Torsional levels of nitrosobenzene

Let φ be the C–C–N–O dihedral angle of nitrosobenzene (SMILES O=Nc1ccccc1). In cm⁻¹, on 2π-periodic functions,

H = −(d/dφ)F(d/dφ) + V, F = 1.78 + 0.13 cos 2φ,
V = 1174 − 1319 cos 2φ + 145 cos 4φ.

V was fitted to MP2/def2-TZVP energies along a relaxed scan (rms error 5 cm⁻¹), and F to the inverse reduced moment of inertia; the rounded numbers define H. Let E₀ < E₁ < … be the levels whose states are even in φ and have period π. Bound the ground level E₀ and the spacings above it, and find what they prove about the shape of nitrosobenzene. All claims are about this model, not about experiment.

Bounds, including derived ones, the tabulated min U and any figure marked "at least" or "at most", are rounded outwards (lower ones down, upper ones up). Percentages come from the printed numbers.

Between 0° and 90°, V peaks at 90° (2638.0). The well at 0° has V = 0.000 and V″ = 2956.00, so its harmonic quantum is √(2·1.91000·2956.00) = 106.263 and its harmonic ground level 53.132.

For any S(φ), Barta's inequality with exp S gives E₀ ≥ min U, where U = V − (FS′)′ − FS′². A cosine series S makes U a polynomial in cos 2φ, whose minimum is checked by Sturm's theorem.

S = 6.9 cos 2φ gives U ≈ 1004.51 − 1276.06 cos 2φ + 318.08 cos 4φ + 6.19 cos 6φ, with the minimum 51.76 at 8°.

S = 10.3085 cos 2φ − 0.8277 cos 4φ gives a U with the minima 53.4624 at 0° and 53.4626 at 13°.

S = 11.59275 cos 2φ − 1.34459 cos 4φ + 0.087785 cos 6φ gives a U with the minima 53.51295 at 5° and 53.51301 at 17°.

cosines in S | best min U found | distance to the upper bound 53.516019, relative to the zero-point energy 53.5 | time
1 | 51.7 | 3.4% | 70 ms
2 | 53.462 | 0.10% | 100 ms
3 | 53.5129 | 0.0058% | 200 ms
4 | 53.51580 | 0.00041% | 300 ms

Excited levels need another argument. Keep cos mφ for even m ≤ M. Within the omitted waves H ≥ 1.65m², and only the first 2 of them couple back, so a finite matrix bounds every level from below. That floor passes E₁ only from m ≈ √(271.4/1.65) = 12.8. The upper ends are Ritz values, and the results after this table use M = 36. Rows that would repeat the one above are left out.

M | E₀ | E₁ | time
6 | [−242, 78] | [107, 633] | 4 ms
12 | [−26, 54] | [56, 293] | 7 ms
18 | [53.51537, 53.51620] | [269.5, 271.6] | 8 ms
24 | [53.516018, 53.516019] | [271.409791, 271.409800] | 10 ms
30 | [53.516018, 53.516019] | [271.409797, 271.409798] | 10 ms

In this table Barta's bound with 4 cosines is passed at M = 24. The lowest harmonic level, 53.132, is too low by at least 0.38.

With E₁ in [271.409797, 271.409798], the spacing E₁ − E₀ is 217.89 to 217.90. The same truncation works in the other sectors, where the bounds are subtracted before rounding. Among sin mφ with even m, the lowest level is 108.17 to 108.18 above E₀. Among cos mφ with odd m, the lowest level is at most 9×10⁻¹⁰ above E₀. Among sin mφ with odd m, the lowest level is 108.17 to 108.18 above E₀. E₀ is about 2584.5 below the lowest peak, at 90°.

Gaps and ratios use the printed bounds unless stated. Intermediate decimals and uncertified values are each rounded from full precision.